Frustrating spins 3/2 on a polyhedron of 6 triangles and 1 quadrilateral

All 6 sites have spin s = 3/2. H = Σ J Sᵢ·Sⱼ over 11 bonds:
J = 1 on 1–3, 2–3, 2–5, 3–4, 4–5, 5–6
J = x on 1–2, 1–4, 2–6, 3–5, 4–6
As x rises from 0, bound the first point x* at which the ground state's total spin changes.

Bounds are rounded outwards (lower ones down, upper ones up), and the intercepts and slopes of the states' lines are rounded up. Percentages come from the printed bounds.

Write H = A + xB. For x ≤ 0, Lieb–Mattis applies to the sublattices {1,2,4,6} and {3,5}, of spins 4×3/2 = 6 and 2×3/2 = 3, so S = 3. Let E be the lowest energy with S = 3, and F that of the other 9 sectors. Certified diagonalization (<0.1 s) gives, at x = 0:
S | multiplets | energy ≥ | slope ⟨B⟩ ≤
0 | 34 | −12.824 | 0.966
1 | 90 | −14.100 | 4.166
2 | 120 | −15.249 | 7.380
3 | 120 | −16.313 | 10.668
4 | 96 | −13.341 | 10.622
5 | 64 | −9.624 | 10.542
6 | 35 | −5.122 | 10.513
The 3 sectors left out have energy ≥ 0.206.

Split B into solvable pieces, with S(…) summing spins:
  S(1,6)·S(2,4) ≥ −3×(3 + 1) = −12
  S₃·S₅ ≥ −(3/2)×(3/2 + 1) = −3.75
So B ≥ −12 − 3.75 = −15.75. By Weyl, F ≥ −15.249 − 15.75x while E's state at x = 0 gives E ≤ −16.312 + 10.668x, so x* ≥ 1.063/26.418 ≥ 0.0402.

E and F are concave, so they lie above their chords and below their states' lines ⟨A⟩ + x⟨B⟩. The spin holds while one of E's lines is under F's chords, and has changed once one of F's lines is under E's chords. A coarse scan first finds the spin changed at x = 0.5, so start there.
x = 0.5: E ≥ −11.338 with line −15.264 + 7.855x, and F ≥ −13.243 (S = 0) with line −11.322 − 3.839x.
  −16.312 + 10.668x minus F's chord is −1.063 at 0 and 2.265 at 0.5, so x* ≥ 0.5×1.063/3.328 ≥ 0.15.
  −11.322 − 3.839x minus E's chord is 4.991 at 0 and −1.9035 at 0.5, so x* ≤ 0.5×4.991/6.8945 ≤ 0.37.
x = 0.3: E ≥ −13.195 with line −16.19 + 9.987x, and F ≥ −13.155 (S = 2) with line −15.07 + 6.388x.
  [0, 0.3] is safe: at worst, at 0.3, −13.193 < −13.155.
  −16.19 + 9.987x minus F's chord is −0.0389 at 0.3 and 2.0465 at 0.5, so x* ≥ 0.3 + 0.2×0.0389/2.0854 ≥ 0.303.
  −15.07 + 6.388x minus E's chord is 0.0414 at 0.3 and −0.538 at 0.5, so x* ≤ 0.3 + 0.2×0.0414/0.5794 ≤ 0.315.
x = 0.32: E ≥ −12.9955 with line −16.1632 + 9.8994x, and F ≥ −13.0278 (S = 2) with line −15.0312 + 6.261x.
  −16.1632 + 9.8994x minus F's chord is −0.03838 at 0.3 and 0.032408 at 0.32, so x* ≥ 0.3 + 0.02×0.03838/0.070788 ≥ 0.3108.
  −15.0312 + 6.261x minus E's chord is 0.0421 at 0.3 and −0.03218 at 0.32, so x* ≤ 0.3 + 0.02×0.0421/0.07428 ≤ 0.3114.

So 0.3108 ≤ x* ≤ 0.3114. The width is 0.19% of the lower end, and Weyl's bound reached 13% of that end. To first order in x, S = 2 would cross at (−15.249 + 16.313)/(10.668 − 7.38) ≈ 0.324. Classical spins start to cant near 0.293. Further diagonalization finds a ground state with S = 2 at x = 0.312; S = 0 at x = 0.5, 1, 1.5, 2, 3, 5 and 10.